Raising a lower bound with T1 and T2 operators, a few at a time: two C–H σ bonds and one lone pair of dimethylamine with its C3–H10 bond stretched to 2.80 Å

Dimethylamine (C₂H₇N, SMILES CNC, with its heavy atoms numbered from the left), with its C3–H10 bond stretched from 1.09 to 2.80 Å. Bond lengths in Å: C3–H8 1.09. We keep 6 electrons in 5 localized RHF/cc-pVDZ orbitals, and freeze the other 20. Filled in the mean field: 1 = σ(C3–H10), 2 = σ(C3–H8), 3 = sp(N). Empty: 4 = σ*(C3–H8), 5 = σ*(C3–H10).

Let a_p and b_p remove an up and a down electron from orbital p, and E_pq = a_p†a_q + b_p†b_q. Then H = Σ h_pq E_pq + ½ Σ (pq|rs) (E_pq E_rs − δ_qr E_ps) is defined by these rounded integrals, with h_pq = h_qp and (pq|rs) = (qp|rs) = (rs|pq). Any others are set to zero. That can drop small repulsion integrals, apart from their mean field, which we add to h. With that and the rounding, this H is only a model of the active space. Energies are in millihartree.
h11 = −1611, h22 = −2528, h33 = −2150, h44 = −1613, h55 = −1792, h12 = −8, h13 = −61, h14 = −32, h15 = −341, h23 = −30, h24 = −154, h25 = −10, h34 = −1, h35 = 10, h45 = −37
(11|11) = 385, (11|22) = 272, (11|33) = 202, (11|44) = 265, (11|55) = 379, (22|22) = 714, (22|33) = 274, (22|44) = 640, (22|55) = 382, (33|33) = 702, (33|44) = 272, (33|55) = 265, (44|44) = 630, (44|55) = 373, (55|55) = 447
(12|12) = 13, (13|13) = 3, (14|14) = 9, (15|15) = 158, (23|23) = 2, (24|24) = 153, (25|25) = 27, (34|34) = 4, (35|35) = 14, (45|45) = 20
(11|12) = 13, (11|13) = −4, (11|14) = −3, (11|15) = −43, (11|23) = 2, (11|24) = 42, (11|25) = 14, (11|34) = 4, (11|35) = 20, (11|45) = 7, (22|12) = −13, (22|13) = 18, (22|14) = 24, (22|15) = 136, (22|23) = −13, (22|24) = 12, (22|25) = −7, (22|34) = 15, (22|35) = 17, (33|12) = −2, (33|13) = 3, (33|15) = 66, (33|23) = 6, (33|24) = 32, (33|25) = −5, (33|34) = −29, (33|35) = −62, (33|45) = −5, (44|12) = −12, (44|13) = 18, (44|14) = 21, (44|15) = 132, (44|23) = −11, (44|24) = −7, (44|25) = −5, (44|34) = 16, (44|35) = 16, (44|45) = −4, (55|12) = 11, (55|13) = 7, (55|15) = 43, (55|23) = 2, (55|24) = 84, (55|25) = 11, (55|34) = 4, (55|35) = 21
(12|14) = 6, (12|15) = 2, (12|23) = 3, (12|24) = 13, (12|25) = 18, (12|45) = 12, (13|15) = 18, (13|24) = 5, (13|35) = 2, (14|15) = 7, (14|24) = −9, (14|25) = 10, (14|34) = 2, (14|45) = 12, (15|24) = 43, (15|25) = 4, (15|34) = 2, (15|45) = −5, (23|24) = 7, (23|25) = 4, (23|45) = 2, (24|25) = 6, (24|34) = −6, (24|35) = 7, (24|45) = −4, (25|34) = 2, (25|45) = 20, (34|35) = 4, (34|45) = 2

E₀ is the lowest energy of this finite-basis H for 6 electrons with total spin 0. ⟨H⟩ is linear in the moments γ_pq = ⟨E_pq⟩ and Γ(pq|rs) = ⟨E_pq E_rs⟩ − δ_qr γ_ps, the spin-free one- and two-electron reduced density matrices (RDMs). As H is real, we can take the state to be real, with γ_pq = γ_qp and Γ(pq|rs) = Γ(rs|pq) = Γ(qp|sr). Minimizing ⟨H⟩ over all values of the moments that meet a chosen set of necessary conditions is a semidefinite program, and gives a lower bound (the variational 2-RDM method, or bootstrap).

Our operators are the excitations E_pq, the triplet excitations M_pq = √6 b_p†a_q, the singlet pairs S_pq = b_q a_p + b_p a_q, the triplet pairs T_pq = √6 a_q a_p, the hole pairs S† and T†, and c_p = √2 a_p and c†. The square roots only clear fractions. Averaging a state over all directions of its spin leaves γ and Γ unchanged, so we always do so, for trial states too. Then γ and Γ determine the averages of our operators' products, through ⟨a_p†a_q⟩ = γ_pq/2, ⟨a_p†b_r†b_s a_q⟩ = [2Γ(pq|rs) + Γ(ps|rq)]/6 and ⟨a_p†a_r†a_s a_q⟩ = [Γ(pq|rs) − Γ(ps|rq)]/6, and the same with a and b exchanged.

The N-representability conditions that we impose are:
- Sum rules, two for the number of electrons and one for the total spin: Σ γ_pp = 6, Σ_r Γ(pq|rr) = 5γ_pq and Σ_r Γ(pr|rq) = −γ_pq.
- The square O†O has ⟨O†O⟩ ≥ 0 for every real combination O of the operators in a chosen basis, so that their moment matrix ⟨A†B⟩ is positive semidefinite. It has a block for each type of operator, and the constant 1 counts as type E. Complete blocks give the P (S, T), Q (S†, T†) and G (E, M) conditions.

For a cubic operator O, the three-body terms cancel in the anticommutator {O†, O} = O†O + OO†, which we take as its square. So ⟨{O†, O}⟩ ≥ 0 is one more condition on the same moments (Erdahl). Cubic operators in the basis get blocks of their own, with entries ⟨{A†, B}⟩. The blocks Ec and Ma hold the products E_pq c_r (spin 1/2) and M_pq a_r (spin 3/2), and if complete they give the T2 condition. Sc and Ta hold S_pq c_r (spin 1/2) and T_pq a_r (spin 3/2), and give T1. Not all are independent, as S_pq c_r + S_qr c_p + S_rp c_q = 0. As in the T2′ condition, block Ec can also take linear operators L′ and L″, through ⟨(O + L′)†(O + L′) + (O + L″)(O + L″)†⟩ ≥ 0. We still write this as ⟨{O†, O}⟩, counting L′ and L″ among O's terms and marking them, as in c1′ and c1″.

This H is small enough to diagonalize, so we do that first. To make a trial state, we take the main kets of the exact lowest state, and optimize and round their amplitudes. This trial state, which we don't normalize, gives an upper bound. In its kets, pq creates the singlet pair a_p†b_q† + a_q†b_p†, and pp creates a_p†b_p†.
ψ = 1000|11 22 33⟩ − 438|22 33 55⟩ + 109|15 22 33⟩ − 88|11 33 44⟩ + 39|33 44 55⟩ − 35|22 33 45⟩ − 23|11 22 35⟩ + 22|12 33 45⟩ + 19|24 33 55⟩ − 14|13 22 55⟩ − 13|11 33 55⟩ − 11|11 24 33⟩ + 11|14 22 33⟩ − 10|15 33 44⟩ − 8|15 24 33⟩ − 7|11 22 55⟩ + 7|12 33 55⟩ − 6|11 33 45⟩ − 6|12 33 44⟩ − 5|11 23 44⟩ − 4|11 25 33⟩ + 4|14 33 55⟩ − 4|22 33 44⟩ − 3|11 22 34⟩ − 3|11 24 35⟩ − 2|11 22 45⟩ + 2|11 35 44⟩ + 2|13 24 55⟩ + 2|23 44 55⟩ + 2|25 33 44⟩
Its energy is U ≈ −7908.536, and its correlation energy, counted from its first ket, is 88. The orbitals hold 1.66, 1.98, 2.00, 0.02 and 0.34 electrons. By the gap we mean U minus the lower bound, and by a gain or loss a rise or fall of the lower bound. We also use E₀ to judge our progress and decide when to stop.

We start with every linear and quadratic operator in the basis. The bound is then −7910.525.

At each step we look for single operators or small groups that would rule out the current minimizer, and shortlist them, mainly by cheap estimates that use ψ. We try each candidate by solving again, and keep the one that raises the bound most per operator. Those that we show or work through are picked afterwards: the winner, and a sample that favours large gains and violations. Choices are made before rounding, and ties or very near ties are broken arbitrarily. Gains, losses and computed bounds follow from the rounded gaps, so a very small gain or loss shows as zero. Moments, matrix entries, weights and other diagnostics are each rounded from unrounded values, so they can disagree in the last digits, or show as zero when small. Numbers are computed in floating point unless they are called proved. Proved bounds are rounded outwards, and the windows between them come from the printed numbers, as do percentages. By the minimizer we mean the optimal moments, taken near their analytic centre if they aren't unique.

In tables, O combines the new operators, and perhaps some already in the basis, so that its square has a negative average at the minimizer.

Steps 1 to 9, showing only what we keep:
step | gap | add | O | ⟨{O†, O}⟩ | in ψ | gain
1 | 1.989 | M11a5, M12a4, M12a5, M21a4 | M11a5 − 0.9 M12a4 + 0.1 M12a5 − 0.1 M21a4 | −0.017 | 0.0037 | 0.693
2 | 1.296 | M13a5, M41a2, M51a5 | M11a5 + 0.4 M51a5 − 0.1 M13a5 − 0.1 M21a4 − 0.03 M41a2 | −0.0064 | 0.0068 | 0.409
3 | 0.887 | M51a2 | M12a4 + 0.3 M11a5 + 0.26 M12a5 + 0.15 M51a2 | −0.0023 | 0.0013 | 0.079
4 | 0.808 | M22a5 | M22a5 − 0.6 M51a5 + 0.08 M21a4 + 0.03 M41a2 | −0.0030 | 0.0050 | 0.066
5 | 0.742 | M21a5 | M21a5 + 0.08 M21a4 − 0.02 M51a2 − 0.01 M41a2 | −0.0012 | 0.00044 | 0.046
6 | 0.696 | M51a4 | M21a5 + 0.5 M12a4 − 0.3 M51a5 + 0.1 M21a4 − 0.04 M51a4 − 0.01 M41a2 | −0.00056 | 0.0010 | 0.047
7 | 0.649 | M11a2, M41a4 | M12a4 − 0.3 M11a2 + 0.3 M41a4 + 0.06 M21a4 − 0.04 M51a4 | −0.0023 | 0.0010 | 0.074
8 | 0.575 | M12a3 | M11a2 + 0.11 M51a2 + 0.04 M12a3 + 0.02 M51a4 + 0.01 M41a2 | −0.0011 | 0.00059 | 0.081
9 | 0.494 | M33a5 | M33a5 + 0.93 M11a5 + 0.2 M51a5 − 0.05 M21a4 − 0.02 M41a2 | −0.00046 | 0.00084 | 0.037

The dual solution is a certificate: it writes ⟨H⟩ as the bound plus nonnegative terms, such as weighted squares. A term's slack is its value in ψ, so the slacks add up to the gap and show where the bound, or ψ, falls short. In a tight certificate, an operator's square can therefore have a large weight only if the operator nearly annihilates ψ. A certificate's split into squares isn't unique, so squares that we quote in different places can come from different splits.

Step 10. The gap is 0.457. We try 40 candidates.
Terms with most slack, taking at most one from each block: the square of E24 − 0.27 E44 − 0.22 E22 + 0.38 + … with weight 325 has 0.10; the square of S11† + 0.43 S55† + 0.36 S22† + 0.31 S12† + … with weight 67 has 0.05; the square of M12a4 + 0.44 M41a4 + 0.4 M21a5 − 0.37 M11a2 + … with weight 62 has 0.039.
As a check, we then solve for each operator not yet in block Ma, with these gains: M11a3 → 0.005; M11a4 → 0.024; M13a4 → 0.024; M14a5 → 0.018; M21a2 → 0.004; M21a3 → 0.007; M22a3 → 0.002; M22a4 → 0.034; M23a4 → 0.005; M23a5 → 0.012; M24a5 → 0.007; M31a2 → 0.010; M31a3 → 0.004; M31a4 → 0.007; M31a5 → 0.010; M32a3 → 0.015; M32a4 → 0.002; M32a5 → 0.003; M33a4 → 0.002; M34a5 → 0.002; M41a3 → 0.006; M41a5 → 0.002; M42a3 → 0.008; M42a4 → 0.003; M42a5 → 0.004; M43a4 → 0.007; M43a5 → 0.002; M44a5 → 0.000; M51a3 → 0.004; M52a3 → 0.006; M52a4 → 0.005; M52a5 → 0.010; M53a4 → 0.000; M53a5 → 0.005; M54a5 → 0.004.
The best of these is also the best of our candidates. We keep M22a4, which takes two electrons from σ(C3–H8) and σ*(C3–H8) and puts one into σ(C3–H8).

If a square averages to −v at the minimizer, forcing it up to zero should raise the bound by about kv²/2, where k is its stiffness. A new operator often gains more than that, since it allows other squares too. One extra solve gives the stiffness of every square: 1/k = gᵀ(∇²Φ)⁻¹g, where g is the gradient of that average with respect to the independent moments, and Φ = −μ Σ log det is the interior-point solver's barrier, summed over the blocks and scalar inequalities, at the central path's point with μ = gap/200.

Step 11. The gap is 0.423. We try 38 candidates, and show 7.
Slack in each block or other part of the certificate, leaving out any that rounds to zero: E 0.183, M 0.021, S 0.031, S† 0.088, T† 0.019, Ma 0.081.
The minimizer has Γ(12|41) = 0.0222 (0.0253 in ψ; coefficient 12 in ⟨H⟩, counting every term with this moment). For A = M11a2, B = M22a4, C = M32a3 and D = M12a5,
⟨{A†, A}⟩ = 3γ11 − 3Γ(11|11) − Γ(11|22) − 2Γ(12|21) = 0.05958
⟨{A†, B}⟩ = Γ(11|24) + 2Γ(12|41) = 0.012186, ⟨{B†, B}⟩ = 3γ22 − 3Γ(22|22) − Γ(22|44) − 2Γ(24|42) = 0.00569
⟨{A†, C}⟩ = Γ(11|33) + 2Γ(13|31) = 0.002273, ⟨{B†, C}⟩ = −2Γ(23|34) − Γ(24|33) = 0, ⟨{C†, C}⟩ = 3γ33 − Γ(22|33) − 2Γ(23|32) − 3Γ(33|33) = 0.00452
⟨{A†, D}⟩ = 3Γ(11|15) + Γ(12|25) − Γ(15|22) = 0.23629, ⟨{B†, D}⟩ = −2Γ(12|45) − Γ(15|42) = 0.05602, ⟨{C†, D}⟩ = −2Γ(13|35) − Γ(15|33) = −0.00175, ⟨{D†, D}⟩ = 3γ11 − 2Γ(11|22) − 2Γ(11|55) − Γ(12|21) − Γ(15|51) + Γ(22|55) − Γ(25|52) = 0.9749
So O = A + 0.6B − 0.6C − 0.28D has ⟨{O†, O}⟩ = −0.00015, against 0.0012 in ψ.
Adding M32a3 would give the enlarged matrix the lowest eigenvalue −0.00044, whose eigenvector's square has stiffness 160000, which suggests a gain of 0.015. It gains 0.020.
Other candidates:
add | lowest eigenvector of the enlarged matrix | eigenvalue −v | eigenvector's square in ψ | k | kv²/2 | gain
M11a3 | 0.5 M41a4 − 0.5 M11a5 + 0.4 M22a5 − 0.1 M11a3 + … | −0.000093 | 0.00040 | 340000 | 0.001 | 0.004
M11a4 | 0.6 M11a4 + 0.4 M11a5 + 0.4 M12a5 − 0.3 M22a4 + … | −0.0011 | 0.00086 | 14000 | 0.008 | 0.018
M31a3 | 0.6 M21a5 + 0.5 M12a4 − 0.4 M11a2 − 0.4 M31a3 + … | −0.000076 | 0.00016 | 210000 | 0.001 | 0.003
M32a4 | 0.5 M12a4 − 0.4 M22a4 + 0.4 M21a5 − 0.2 M32a4 + … | −0.00011 | 0.00038 | 88000 | 0.001 | 0.001
M42a5 | 0.7 M12a4 − 0.4 M11a5 + 0.4 M41a4 + 0.03 M42a5 + … | −0.00025 | 0.00022 | 310000 | 0.010 | 0.013
M52a4 | 0.7 M52a4 − 0.5 M11a2 + 0.4 M22a4 − 0.3 M41a4 + … | −0.0013 | 0.00083 | 14000 | 0.012 | 0.025
We keep M52a4, which takes two electrons from σ(C3–H8) and σ*(C3–H8) and puts one into σ*(C3–H10). Since M52a4 takes an electron from the nearly empty σ*(C3–H8), and its adjoint puts an electron into the nearly full σ(C3–H8), both nearly annihilate ψ, and its square averages to only 0.0021 there. The new certificate has M52a4 in the square of M52a4 − 0.91 M41a4 − 0.89 M12a4 + 0.44 M11a5 + …, with weight 17, and its cross terms with M52a4 supply 60 of the coefficient 272 of Γ(15|22) in ⟨H⟩.

Step 12. The gap is 0.398. We try 38 candidates, and show 9.
The minimizer has Γ(44|55) = 0.0135 (0.0110 in ψ) and γ45 = 0.0289 (0.0283 in ψ; coefficient −74 in ⟨H⟩). For A = M52a4, B = M42a4, C = M42a5 and D = M14a5,
⟨{A†, A}⟩ = 3γ55 + Γ(22|44) − 2Γ(22|55) − Γ(24|42) − Γ(25|52) − 2Γ(44|55) − Γ(45|54) = 0.00211
⟨{A†, B}⟩ = 3γ45 − 2Γ(22|45) − Γ(24|52) − 3Γ(44|45) = 0.00189, ⟨{B†, B}⟩ = 3γ44 − Γ(22|44) − 2Γ(24|42) − 3Γ(44|44) = 0.01111
⟨{A†, C}⟩ = −3Γ(45|45) = −0.0172, ⟨{B†, C}⟩ = Γ(22|45) − Γ(24|52) − 3Γ(44|45) = 0.0803, ⟨{C†, C}⟩ = 3γ44 − 2Γ(22|44) + Γ(22|55) − Γ(24|42) − Γ(25|52) − 2Γ(44|55) − Γ(45|54) = 1.029
⟨{A†, D}⟩ = 3Γ(15|25) = −0.041, ⟨{B†, D}⟩ = 2Γ(14|25) + Γ(15|24) = −0.112, ⟨{C†, D}⟩ = −3Γ(14|24) = −0.03, ⟨{D†, D}⟩ = 3γ11 − 2Γ(11|44) − 2Γ(11|55) − Γ(14|41) − Γ(15|51) + Γ(44|55) − Γ(45|54) = 4.88
So O = A − 0.8B + 0.08C − 0.01D has ⟨{O†, O}⟩ = −0.00068, against 0.0015 in ψ.
Adding M14a5, M42a4 and M42a5 would give eigenvalue −0.0017 and stiffness 18000, so we expect 0.026. They gain 0.057, and separately they gain 0.012, 0.029 and 0.007.
Other candidates:
add | eigenvector | −v | in ψ | k | kv²/2 | gain
M14a5 | 0.6 M52a4 + 0.5 M22a4 − 0.4 M11a2 − 0.06 M14a5 + … | −0.00028 | 0.00022 | 190000 | 0.007 | 0.012
M22a3 | 0.6 M11a2 − 0.6 M12a4 − 0.4 M52a4 + 0.08 M22a3 + … | −0.000066 | 0.00038 | 170000 | <0.001 | 0.002
M24a5 | 0.6 M22a4 + 0.6 M52a4 − 0.3 M51a5 + 0.016 M24a5 + … | −0.00059 | 0.00018 | 160000 | 0.028 | 0.030
M31a3 | 0.6 M52a4 − 0.5 M21a5 − 0.3 M41a4 + 0.3 M31a3 + … | −0.000052 | 0.00050 | 270000 | <0.001 | 0.002
M32a4, M42a4, M42a5 | 0.7 M52a4 − 0.6 M42a4 + 0.3 M22a4 − 0.2 M41a4 + … | −0.0016 | 0.00028 | 18000 | 0.023 | 0.053
M32a5 | 0.5 M21a5 − 0.4 M22a5 − 0.4 M52a4 + 0.05 M32a5 + … | −0.00010 | 0.00024 | 250000 | 0.001 | 0.004
M42a4 | 0.8 M52a4 − 0.4 M42a4 − 0.4 M41a4 + 0.2 M22a4 + … | −0.0010 | 0.00042 | 32000 | 0.016 | 0.029
M52a5 | 0.6 M52a4 + 0.4 M22a4 + 0.4 M52a5 − 0.3 M41a4 + … | −0.00093 | 0.00061 | 34000 | 0.015 | 0.026
We keep M24a5, which takes two electrons from σ*(C3–H8) and σ*(C3–H10) and puts one into σ(C3–H8). To see why M52a4 and M24a5 go together, note that (M52a4)†|11 33 55⟩ = (M24a5)†|11 22 33⟩. These kets have amplitudes −13 and 1000 in ψ, so they cancel in the adjoint of M52a4 + 0.013 M24a5. Its square averages to 0.0013 in ψ, against 0.0021 for M52a4 alone.

Step 13. The gap is 0.368. We try 36 candidates, and show 8.
add | eigenvector | −v | in ψ | k | kv²/2 | gain
M23a4 | 0.4 M22a4 + 0.4 M11a2 − 0.4 M12a4 − 0.06 M23a4 + … | −0.00015 | 0.00023 | 530000 | 0.006 | 0.010
M31a4 | 0.8 M11a2 + 0.3 M12a4 − 0.3 M22a5 − 0.01 M31a4 + … | −0.00010 | 0.00019 | 920000 | 0.005 | 0.008
M31a5 | 0.8 M11a2 − 0.3 M22a5 + 0.2 M22a4 + 0.2 M31a5 + … | −0.00018 | 0.00038 | 150000 | 0.002 | 0.006
M33a4 | 0.6 M22a4 + 0.5 M11a2 + 0.3 M12a4 + 0.1 M33a4 + … | −0.000086 | 0.00015 | 890000 | 0.003 | 0.005
M42a4 | 0.6 M42a4 + 0.5 M41a4 − 0.4 M51a5 − 0.3 M52a4 + … | −0.0015 | 0.00027 | 32000 | 0.036 | 0.049
M43a4 | 0.5 M41a4 − 0.4 M52a4 − 0.4 M11a5 − 0.07 M43a4 + … | −0.000071 | 0.00025 | 550000 | 0.001 | 0.003
M51a3 | 0.5 M21a5 + 0.5 M11a5 − 0.5 M22a5 + 0.08 M51a3 + … | −0.00035 | 0.00047 | 130000 | 0.008 | 0.014
M52a5 | 0.5 M52a5 − 0.5 M41a4 + 0.4 M51a5 + 0.3 M11a2 + … | −0.0012 | 0.00092 | 26000 | 0.019 | 0.022
We keep M42a4, which takes two electrons from σ(C3–H8) and σ*(C3–H8) and puts one into σ*(C3–H8). The new certificate has M42a4 in the square of M42a4 + 0.86 M41a4 − 0.76 M11a2 − 0.34 M52a4 + …, with weight 21, and its cross terms with M42a4 supply −44 of the coefficient −74 of γ45 in ⟨H⟩.

Step 14. The gap is 0.319. We try 36 candidates, and show 8.
Terms with most slack: the square of E24 − 0.15 E44 + 0.14 E15 + 0.22 + … with weight 355 has 0.08; the square of S11† + 0.42 S55† + 0.38 S22† + 0.28 S12† + … with weight 74 has 0.05.
add | eigenvector | −v | in ψ | k | kv²/2 | gain
M13a4, M14a5, M52a5 | 0.6 M11a2 + 0.5 M52a5 + 0.3 M12a4 − 0.3 M52a4 + … | −0.00087 | 0.00057 | 36000 | 0.014 | 0.034
M23a4 | 0.5 M42a4 + 0.5 M22a4 − 0.3 M22a5 − 0.09 M23a4 + … | −0.00037 | 0.00026 | 300000 | 0.021 | 0.022
M23a5 | 0.5 M22a4 + 0.5 M41a4 + 0.4 M42a4 − 0.07 M23a5 + … | −0.000079 | 0.00022 | 430000 | 0.001 | 0.003
M31a4 | 0.8 M11a2 − 0.3 M22a5 + 0.3 M12a4 − 0.011 M31a4 + … | −0.00011 | 0.00023 | 740000 | 0.004 | 0.008
M32a4 | 0.5 M52a4 − 0.5 M12a4 − 0.4 M42a4 + 0.3 M32a4 + … | −0.00044 | 0.00063 | 26000 | 0.003 | 0.007
M32a5 | 0.6 M22a5 + 0.5 M52a4 − 0.3 M11a5 − 0.06 M32a5 + … | −0.00016 | 0.00024 | 160000 | 0.002 | 0.004
M34a5 | 0.6 M52a4 − 0.5 M41a4 − 0.4 M42a4 − 0.006 M34a5 + … | −0.00014 | 0.00026 | 360000 | 0.004 | 0.007
M42a3 | 0.5 M22a4 + 0.5 M42a4 − 0.4 M51a5 + 0.009 M42a3 + … | −0.00038 | 0.00026 | 300000 | 0.022 | 0.024
We keep M42a3, which takes two electrons from σ(C3–H8) and sp(N) and puts one into σ*(C3–H8).

Step 15. The gap is 0.295. We try 35 candidates, and show 7.
add | eigenvector | −v | in ψ | k | kv²/2 | gain
M14a5 | 0.6 M52a4 − 0.5 M11a2 + 0.5 M22a4 − 0.06 M14a5 + … | −0.00032 | 0.00014 | 230000 | 0.012 | 0.016
M23a4 | 0.6 M23a4 + 0.5 M22a4 + 0.3 M12a4 − 0.3 M21a5 + … | −0.00042 | 0.00027 | 31000 | 0.003 | 0.009
M32a4 | 0.5 M12a4 − 0.5 M52a4 − 0.4 M32a4 + 0.4 M42a4 + … | −0.00055 | 0.00070 | 23000 | 0.003 | 0.009
M33a4 | 0.6 M22a4 + 0.6 M12a4 + 0.5 M11a2 + 0.1 M33a4 + … | −0.000056 | 0.000087 | 950000 | 0.001 | 0.004
M34a5 | 0.6 M52a4 − 0.5 M41a4 + 0.3 M11a5 − 0.005 M34a5 + … | −0.00010 | 0.00024 | 470000 | 0.002 | 0.005
M52a3 | 0.7 M52a4 + 0.4 M11a2 − 0.4 M22a4 + 0.009 M52a3 + … | −0.00027 | 0.00021 | 140000 | 0.005 | 0.014
M52a5 | 0.6 M11a2 − 0.4 M52a4 + 0.4 M22a4 + 0.3 M52a5 + … | −0.00024 | 0.00027 | 120000 | 0.003 | 0.008
We keep M14a5, which takes two electrons from σ*(C3–H8) and σ*(C3–H10) and puts one into σ(C3–H10).

Step 16. The gap is 0.279. We try 34 candidates, and show 9.
add | eigenvector | −v | in ψ | k | kv²/2 | gain
M21a2 | 0.4 M11a2 + 0.4 M42a4 + 0.4 M21a2 + 0.3 M21a5 + … | −0.000086 | 0.00018 | 240000 | 0.001 | 0.004
M23a4 | 0.6 M23a4 + 0.5 M22a4 − 0.3 M21a5 − 0.3 M11a2 + … | −0.00046 | 0.00027 | 26000 | 0.003 | 0.010
M31a2 | 0.5 M12a4 − 0.5 M42a4 + 0.4 M51a5 − 0.09 M31a2 + … | −0.000061 | 0.00024 | 460000 | 0.001 | 0.003
M31a3 | 0.4 M11a2 + 0.4 M42a4 + 0.4 M21a5 − 0.4 M31a3 + … | −0.000076 | 0.00013 | 290000 | 0.001 | 0.004
M32a4 | 0.4 M12a4 + 0.4 M11a2 + 0.4 M42a4 − 0.4 M32a4 + … | −0.00046 | 0.00060 | 25000 | 0.003 | 0.008
M41a5 | 0.7 M41a4 + 0.5 M42a4 + 0.3 M21a5 − 0.2 M41a5 + … | −0.00013 | 0.00022 | 220000 | 0.002 | 0.005
M42a5 | 0.6 M22a5 + 0.6 M42a4 − 0.4 M52a4 − 0.07 M42a5 + … | −0.00029 | 0.00017 | 150000 | 0.006 | 0.008
M52a3 | 0.8 M52a4 + 0.4 M11a2 − 0.3 M22a4 + 0.008 M52a3 + … | −0.00024 | 0.00019 | 190000 | 0.005 | 0.012
M53a4 | 0.9 M52a4 + 0.2 M22a4 + 0.2 M51a5 − 0.07 M53a4 + … | −0.00020 | 0.00010 | 330000 | 0.007 | 0.008
We keep M52a3, which takes two electrons from σ(C3–H8) and sp(N) and puts one into σ*(C3–H10).

Step 17. The gap is 0.267. We try 33 candidates, and show 9.
Slack by part: E 0.102, M 0.011, S 0.020, S† 0.074, T† 0.006, Ma 0.054.
add | eigenvector | −v | in ψ | k | kv²/2 | gain
M11a4 | 0.7 M11a2 + 0.5 M12a4 − 0.3 M11a5 − 0.2 M11a4 + … | −0.000092 | 0.00011 | 300000 | 0.001 | 0.005
M22a3 | 0.7 M11a2 − 0.5 M22a4 − 0.3 M51a5 + 0.1 M22a3 + … | −0.00016 | 0.00021 | 99000 | 0.001 | 0.003
M23a4 | 0.6 M23a4 + 0.6 M22a4 − 0.4 M21a5 − 0.2 M11a2 + … | −0.00045 | 0.00030 | 25000 | 0.003 | 0.006
M32a3 | 0.8 M11a2 − 0.5 M32a3 − 0.2 M33a5 + 0.2 M52a4 + … | −0.00037 | 0.000050 | 120000 | 0.008 | 0.019
M32a4 | 0.5 M12a4 + 0.5 M11a2 − 0.4 M32a4 + 0.4 M42a4 + … | −0.00063 | 0.00066 | 21000 | 0.004 | 0.009
M41a5 | 0.6 M41a4 + 0.5 M42a4 − 0.3 M51a5 − 0.2 M41a5 + … | −0.00014 | 0.00018 | 210000 | 0.002 | 0.005
M43a5 | 0.6 M42a4 − 0.6 M51a5 + 0.4 M41a4 − 0.007 M43a5 + … | −0.000042 | 0.00016 | 520000 | <0.001 | 0.001
M52a5 | 0.6 M52a5 + 0.5 M11a2 + 0.3 M42a4 − 0.2 M33a5 + … | −0.00064 | 0.00015 | 40000 | 0.008 | 0.019
M53a4 | M52a4 + 0.1 M51a5 + 0.1 M11a5 − 0.08 M53a4 + … | −0.00029 | 0.000076 | 260000 | 0.011 | 0.014
We keep M32a3, which takes two electrons from σ(C3–H8) and sp(N) and puts one into sp(N). Note that M32a3|11 22 35⟩ = −M52a3|11 22 33⟩. These kets have amplitudes −23 and 1000 in ψ, so they cancel in M32a3 − 0.023 M52a3. Its square averages to 0.0015 in ψ, against 0.0037 for M32a3 alone. The new certificate has M32a3 in the square of M11a2 − 0.44 M32a3 − 0.4 M41a4 − 0.36 M33a5 + …, with weight 99.

Step 18. The gap is 0.248. We try 31 candidates, and show 7.
add | eigenvector | −v | in ψ | k | kv²/2 | gain
M11a3, M11a4, M13a4 | 0.6 M12a4 + 0.5 M11a2 − 0.3 M11a4 − 0.3 M52a4 + … | −0.00031 | 0.00039 | 52000 | 0.002 | 0.015
M23a4 | 0.6 M23a4 − 0.5 M21a5 + 0.4 M22a4 − 0.3 M11a5 + … | −0.00026 | 0.00022 | 38000 | 0.001 | 0.006
M23a4, M41a5 | 0.6 M23a4 − 0.5 M21a5 − 0.3 M41a4 + 0.3 M22a4 + … | −0.00041 | 0.00019 | 33000 | 0.003 | 0.011
M31a2 | 0.4 M12a4 − 0.4 M11a5 − 0.4 M42a4 − 0.1 M31a2 + … | −0.000088 | 0.00029 | 340000 | 0.001 | 0.004
M32a4 | 0.6 M12a4 + 0.4 M11a2 + 0.4 M42a4 − 0.3 M32a4 + … | −0.00038 | 0.00051 | 33000 | 0.002 | 0.009
M42a5 | 0.5 M22a5 + 0.5 M42a4 − 0.5 M52a4 − 0.06 M42a5 + … | −0.00022 | 0.00014 | 200000 | 0.005 | 0.007
M53a4 | 0.9 M52a4 + 0.3 M32a3 − 0.2 M12a4 − 0.08 M53a4 + … | −0.00026 | 0.000063 | 340000 | 0.011 | 0.016
We keep M53a4, which takes two electrons from sp(N) and σ*(C3–H8) and puts one into σ*(C3–H10). Since M53a4 takes an electron from the nearly empty σ*(C3–H8), and its adjoint puts an electron into the nearly full sp(N), both nearly annihilate ψ, and its square averages to only 0.041 there.

Step 19. The gap is 0.232. We try 38 candidates, and show 6.
add | eigenvector | −v | in ψ | k | kv²/2 | gain
M21a2 | 0.7 M51a5 − 0.6 M21a2 − 0.4 M42a4 − 0.1 M12a5 + … | −0.00018 | 0.00022 | 96000 | 0.002 | 0.005
M23a4 | 0.6 M23a4 + 0.4 M22a4 − 0.3 M11a5 − 0.3 M21a5 + … | −0.00021 | 0.00018 | 61000 | 0.001 | 0.004
M23a4, M31a2, M31a5 | 0.5 M11a2 − 0.5 M23a4 + 0.3 M21a5 + 0.3 M11a5 + … | −0.00037 | 0.00043 | 29000 | 0.002 | 0.010
M31a5 | 0.6 M12a4 + 0.4 M11a2 + 0.3 M52a4 + 0.09 M31a5 + … | −0.000061 | 0.00011 | 210000 | <0.001 | 0.002
M32a4 | 0.6 M12a4 + 0.5 M11a2 + 0.4 M42a4 − 0.3 M32a4 + … | −0.00029 | 0.00040 | 37000 | 0.002 | 0.005
M42a5 | 0.6 M22a5 + 0.4 M42a4 + 0.3 M33a5 − 0.06 M42a5 + … | −0.00019 | 0.00012 | 270000 | 0.005 | 0.006
We keep M42a5, which takes two electrons from σ(C3–H8) and σ*(C3–H10) and puts one into σ*(C3–H8).

Step 20. The gap is 0.226. We try 28 candidates, and show 8.
Terms with most slack: the square of E24 + 0.13 E15 − 0.11 E14 + 0.09 E42 + … with weight 407 has 0.07; the square of S11† + 0.41 S55† + 0.31 S22† + 0.3 S12† + … with weight 81 has 0.044.
add | eigenvector | −v | in ψ | k | kv²/2 | gain
M11a4 | 0.5 M11a2 − 0.5 M22a4 + 0.5 M12a4 − 0.3 M11a4 + … | −0.000081 | 0.00011 | 330000 | 0.001 | 0.004
M13a4 | 0.7 M12a4 + 0.5 M22a4 + 0.3 M11a2 − 0.2 M13a4 + … | −0.00013 | 0.00016 | 200000 | 0.002 | 0.004
M21a2 | 0.6 M21a2 − 0.5 M51a5 + 0.3 M42a4 + 0.3 M21a5 + … | −0.00019 | 0.00020 | 150000 | 0.003 | 0.008
M23a4 | 0.5 M23a4 + 0.5 M22a5 − 0.3 M21a5 − 0.3 M11a5 + … | −0.00021 | 0.00018 | 80000 | 0.002 | 0.006
M23a4, M32a4, M41a5 | 0.5 M23a4 − 0.4 M11a2 − 0.4 M42a4 + 0.3 M32a4 + … | −0.00048 | 0.00029 | 31000 | 0.004 | 0.013
M31a2 | 0.6 M11a2 + 0.4 M22a4 + 0.4 M11a5 + 0.09 M31a2 + … | −0.000061 | 0.00026 | 360000 | 0.001 | 0.003
M31a3 | 0.7 M51a5 + 0.4 M31a3 − 0.3 M42a4 − 0.2 M21a5 + … | −0.000095 | 0.000095 | 800000 | 0.004 | 0.008
M32a4 | 0.5 M42a4 + 0.5 M11a2 + 0.4 M12a4 − 0.3 M32a4 + … | −0.00031 | 0.00035 | 35000 | 0.002 | 0.007
We keep M21a2, which takes two electrons from σ(C3–H10) and σ(C3–H8) and puts one into σ(C3–H8). Note that (M21a2)†|24 33 55⟩ = −(M21a4)†|22 33 55⟩. These kets have amplitudes 19 and −438 in ψ, so they cancel in the adjoint of M21a2 − 0.043 M21a4. Its square averages to 0.0010 in ψ, against 0.0033 for M21a2 alone. The new certificate has M21a2 in the square of M42a4 − 0.93 M51a5 − 0.79 M12a4 + 0.75 M21a2 + 0.63 M22a4 + …, with weight 24, and its cross terms with M21a2 supply 23 of the coefficient 48 of Γ(14|22) in ⟨H⟩.

Step 21. The gap is 0.218. We try 28 candidates, and show 7.
add | eigenvector | −v | in ψ | k | kv²/2 | gain
M13a4, M32a4 | 0.5 M12a4 + 0.5 M11a2 + 0.4 M42a4 + 0.3 M22a4 + … | −0.00038 | 0.00037 | 46000 | 0.003 | 0.010
M22a3 | 0.9 M52a4 − 0.3 M42a4 + 0.2 M51a5 − 0.06 M22a3 + … | −0.000013 | 0.000050 | 720000 | <0.001 | 0.001
M32a4 | 0.5 M11a2 + 0.5 M42a4 + 0.4 M12a4 − 0.3 M32a4 + … | −0.00023 | 0.00026 | 52000 | 0.001 | 0.006
M23a4 | 0.5 M23a4 + 0.5 M22a5 − 0.4 M21a5 − 0.3 M32a3 + … | −0.00020 | 0.00017 | 87000 | 0.002 | 0.006
M41a5 | 0.5 M42a4 − 0.5 M51a5 + 0.4 M41a4 − 0.1 M41a5 + … | −0.000056 | 0.00011 | 1000000 | 0.002 | 0.004
M43a4 | 0.4 M52a4 + 0.4 M42a4 + 0.4 M22a4 − 0.05 M43a4 + … | −0.000020 | 0.00015 | 1300000 | <0.001 | 0.001
M54a5 | 0.5 M22a5 + 0.4 M11a2 + 0.3 M33a5 + 0.2 M54a5 + … | −0.000046 | 0.00011 | 850000 | 0.001 | 0.002
We keep M32a4, which takes two electrons from σ(C3–H8) and σ*(C3–H8) and puts one into sp(N).

Step 22. The gap is 0.212. We try 27 candidates, and show 5.
Gains from some candidates: M11a4, M13a4 and M31a5 → 0.009; M13a4 → 0.004; M23a4 → 0.003; M33a4 → 0.003; M54a5 → 0.002.
A larger group can help where its members can't. So when progress is slow, we may also add many of a block's operators at once, and repeatedly drop those that the certificate needs least. Of the groups along the way that are small enough for one step (never over 14) and keep over 15% of the gain that the pruning starts with, we take the one that gains most per operator. Blocks that are hardly violated or lack fewer than four operators are left out. A dash means that the operators added gain too little to be worth pruning, or that pruning left no such group. In block Ec the pruning starts from only 64 of the missing operators.
block | lowest eigenvalue if complete | missing operators | gain from all | group left by pruning | its gain | per operator
Ec | −0.0040 | 135 | 0.167 | – | – | –
Ma | −0.00062 | 23 | 0.050 | M23a4, M34a5, M51a3, M54a5 | 0.018 | 0.0045
Sc | −0.00077 | 50 | 0.041 | – | – | –
We keep M23a4, M34a5, M51a3 and M54a5.

Step 23. The gap is 0.194. We try 33 candidates.
Slack by part: E 0.064, M 0.003, S 0.014, S† 0.072, T† 0.005, Ma 0.036.
As a check, we then solve for each operator not yet in block Ma, with these gains: M11a3 → 0.001; M11a4 → 0.001; M13a4 → 0.003; M21a3 → 0.001; M22a3 → 0.001; M23a5 → 0.001; M31a2 → 0.000; M31a3 → 0.000; M31a4 → 0.001; M31a5 → 0.001; M32a5 → 0.002; M33a4 → 0.001; M41a3 → 0.001; M41a5 → 0.003; M43a4 → 0.004; M43a5 → 0.005; M44a5 → 0.000; M52a5 → 0.000; M53a5 → 0.003.
The best of these is also the best of our candidates. We keep M43a5, which takes two electrons from sp(N) and σ*(C3–H10) and puts one into σ*(C3–H8).

Step 24. The gap is 0.189. We try 25 candidates, and show 4.
Gains from some candidates: M13a4 → 0.003; M11a4, M13a4 and M32a5 → 0.009; M31a4 and M31a5 → 0.003; M32a5 → 0.003.
We again add many operators at once and prune them. In block Ec the pruning starts from only 64 of the missing operators.
block | lowest eigenvalue if complete | missing operators | gain from all | group left by pruning | its gain | per operator
Ec | −0.0041 | 135 | 0.144 | – | – | –
Ma | −0.00054 | 18 | 0.027 | M13a4, M32a5 | 0.006 | 0.0030
Sc | −0.00087 | 50 | 0.023 | – | – | –
We keep M13a4, which takes two electrons from sp(N) and σ*(C3–H8) and puts one into σ(C3–H10).

Step 25. The gap is 0.186. We try 19 candidates, and show 6.
Gains from some candidates: M11a3 → 0.003; M31a2 → 0.001; M32a5 → 0.003; M41a5 → 0.002; M43a4 → 0.002; M43a4 and M53a5 → 0.003.
We again add many operators at once and prune them. In block Ec the pruning starts from only 64 of the missing operators.
block | lowest eigenvalue if complete | missing operators | gain from all | group left by pruning | its gain | per operator
Ec | −0.0040 | 135 | 0.141 | – | – | –
Ma | −0.00042 | 17 | 0.024 | M31a4, M32a5 | 0.007 | 0.0035
Sc | −0.00060 | 50 | 0.021 | – | – | –
We keep M31a4 and M32a5.

Steps 26 and 27, showing only what we keep:
step | gap | add | O | ⟨{O†, O}⟩ | in ψ | gain
26 | 0.179 | M11a3 | (no short one found with round coefficients and a sizeable violation) | – | – | 0.003
27 | 0.176 | M11a4 | (no short one found with round coefficients and a sizeable violation) | – | – | 0.002

Step 28. The gap is 0.174. We try 15 candidates, and show 6.
Gains from some candidates: M23a5 → 0.001; M23a5, M31a2 and M31a5 → 0.005; M31a2 and M31a5 → 0.003; M31a5 → 0.001; M41a5 → 0.001; M53a5 → 0.001.
We again add many operators at once and prune them. In block Ec the pruning starts from only 64 of the missing operators.
block | lowest eigenvalue if complete | missing operators | gain from all | group left by pruning | its gain | per operator
Ec | −0.0038 | 135 | 0.129 | E11c1, E11c3, E11c5, E15c5, E22c2, E24c1, E24c4, E24c5, E25c4, E31c1, E42c1, E54c1, c2′, c1″ | 0.025 | 0.0018
Ma | −0.00028 | 13 | 0.012 | M23a5, M31a2, M31a5, M41a3, M41a5 | 0.008 | 0.0016
Sc | −0.00055 | 50 | 0.013 | – | – | –
We keep E11c1, E11c3, E11c5, E15c5, E22c2, E24c1, E24c4, E24c5, E25c4, E31c1, E42c1, E54c1, c2′ and c1″.

Step 29, showing only what we keep:
step | gap | add | O | ⟨{O†, O}⟩ | in ψ | gain
29 | 0.149 | E21c1, E55c1, c1′ | (no short one found with round coefficients and a sizeable violation) | – | – | 0.017

At steps 21 and 26 we also tried adding many operators at once and pruning them, but got no better small group. With 54 operators added, the bound is −7908.668 and the gap is 0.132. We stop here, because little is left to gain in this way.

To judge what completing one block would gain, we can add up kv²/2 over the negative eigenvectors that it would have at the last minimizer:
block | lowest eigenvalue | Σ kv²/2 | gain
Ec | −0.0014 | 0.10 | 0.087
Ma | −0.00038 | 0.007 | 0.012
Sc | −0.00058 | 0.010 | 0.014
Ta | 0 | 0 | 0.000
Completing every cubic block would leave a gap of 0.043.

To see which of the first 18 choices still matter, we take each out of the final basis in turn:
operators | gain when added | loss if removed now
M11a5, M12a4, M12a5, M21a4 | 0.693 | 0.212
M13a5, M41a2, M51a5 | 0.409 | 0.020
M51a2 | 0.079 | 0.010
M22a5 | 0.066 | 0.010
M21a5 | 0.046 | 0.005
M51a4 | 0.047 | 0.007
M11a2, M41a4 | 0.074 | 0.026
M12a3 | 0.081 | 0.005
M33a5 | 0.037 | 0.005
M22a4 | 0.034 | 0.013
M52a4 | 0.025 | 0.028
M24a5 | 0.030 | 0.022
M42a4 | 0.049 | 0.043
M42a3 | 0.024 | 0.013
M14a5 | 0.016 | 0.012
M52a3 | 0.012 | 0.007
M32a3 | 0.019 | 0.005
M53a4 | 0.016 | 0.006

Call an orbital full if it holds over 1.5 electrons in ψ, empty if under 0.5, and otherwise half-full. This is what the bound loses when a whole class of operators is taken out of the basis, leaving aside the constant and any linear operators:
block | takes electrons from | puts them into | operators | loss
Ec | full, full | full | 5 | 0.039
Ec | empty, full | full | 2 | 0.042
Ec | empty, empty | full | 4 | 0.042
Ec | full, full | empty | 1 | 0.027
Ec | empty, full | empty | 2 | 0.042
Ma | full, full | full | 5 | 0.028
Ma | empty, full | full | 15 | 0.407
Ma | empty, empty | full | 3 | 0.046
Ma | full, full | empty | 5 | 0.047
Ma | empty, full | empty | 8 | 0.331
Ma | empty, empty | empty | 1 | 0.004

A cheaper search takes the candidate with the highest score per operator at each step, without trying the others. Let −v be the lowest eigenvalue that the candidate's block would have at the minimizer, and s the average in ψ of that eigenvector's square. To offset the factors √6, we divide the violations in blocks Ma and Ta by 1.5 before comparing them. From the same start, each score picks up to 13 operators, and stops sooner if it finds no candidate that fits. These are its picks, and the gap after each:
By the violation v: S22c1 and S55c1 → 1.917; S25c4, S45c2 and S55c2 → 1.381; S44c1 → 1.142; S11c2 → 1.083; S14c2 → 1.025; S55c3 → 0.928; S44c2 → 0.905; S45c1 → 0.827; S11c4 → 0.693; S25c1 → 0.661.
By the relative violation v/(v + s): M11a5 and M21a2 → 1.918; M52a4 → 1.886; M24a5 → 1.791; M12a4 → 1.681; M51a2 → 1.594; M21a4 → 1.224; M21a5 → 1.203; M11a2 → 1.119; M41a2 → 1.006; M33a5 → 0.804; M41a4 → 0.703; M22a4 → 0.641.
By their product v²/(v + s): M12a5, M22a4, M22a5 and M51a2 → 1.334; M21a5 → 1.202; M12a4 → 1.092; M21a4 → 0.974; M21a2 → 0.930; M42a5 → 0.837; M52a4 → 0.810; M41a2 → 0.782; M11a5 → 0.714; M24a5 → 0.655.
By the estimate kv²/2, capped at gap × v/(v + s): M12a5, M21a4, M21a5 and M22a4 → 1.182; M51a2 → 1.078; M41a2 → 0.950; M22a5, M41a4 and M52a4 → 0.865; M14a5 → 0.809; M12a4 → 0.746; M21a2 → 0.682; M11a5 → 0.633.
The search above left 0.575 after 13 operators.

The sum-of-squares certificate for the conditions that we chose, rounded to rational numbers and verified in exact arithmetic, proves E₀ ≥ −7908.668. These are some of its main squares:
weight | operator | slack
70 | M12a4 − 0.44 M52a4 + 0.41 M22a4 − 0.4 M21a5 + … | 0.006
59 | M22a5 + 0.62 M33a5 + 0.46 M23a4 + 0.31 M54a5 + … | 0.005
54 | M22a4 + 0.7 M11a2 + 0.57 M42a4 + 0.44 M11a4 + … | 0.009
31 | c1″ − 0.71 E15c5 + 0.3 E55c1 − 0.26 c1′ + … | 0.022
28 | M54a5 − 0.52 M11a2 + 0.45 M21a5 + 0.39 M11a5 + … | 0.004
28 | M41a4 + 0.86 M32a3 − 0.72 M11a2 + 0.65 M42a4 + … | 0.005

With the trial state, we have proved −7908.668 ≤ E₀ ≤ −7908.535, a window of 0.133, or 0.15% of ψ's correlation energy. Our earlier diagonalization gave E₀ ≈ −7908.575, so the lower bound is off by 0.093 and the upper by 0.040.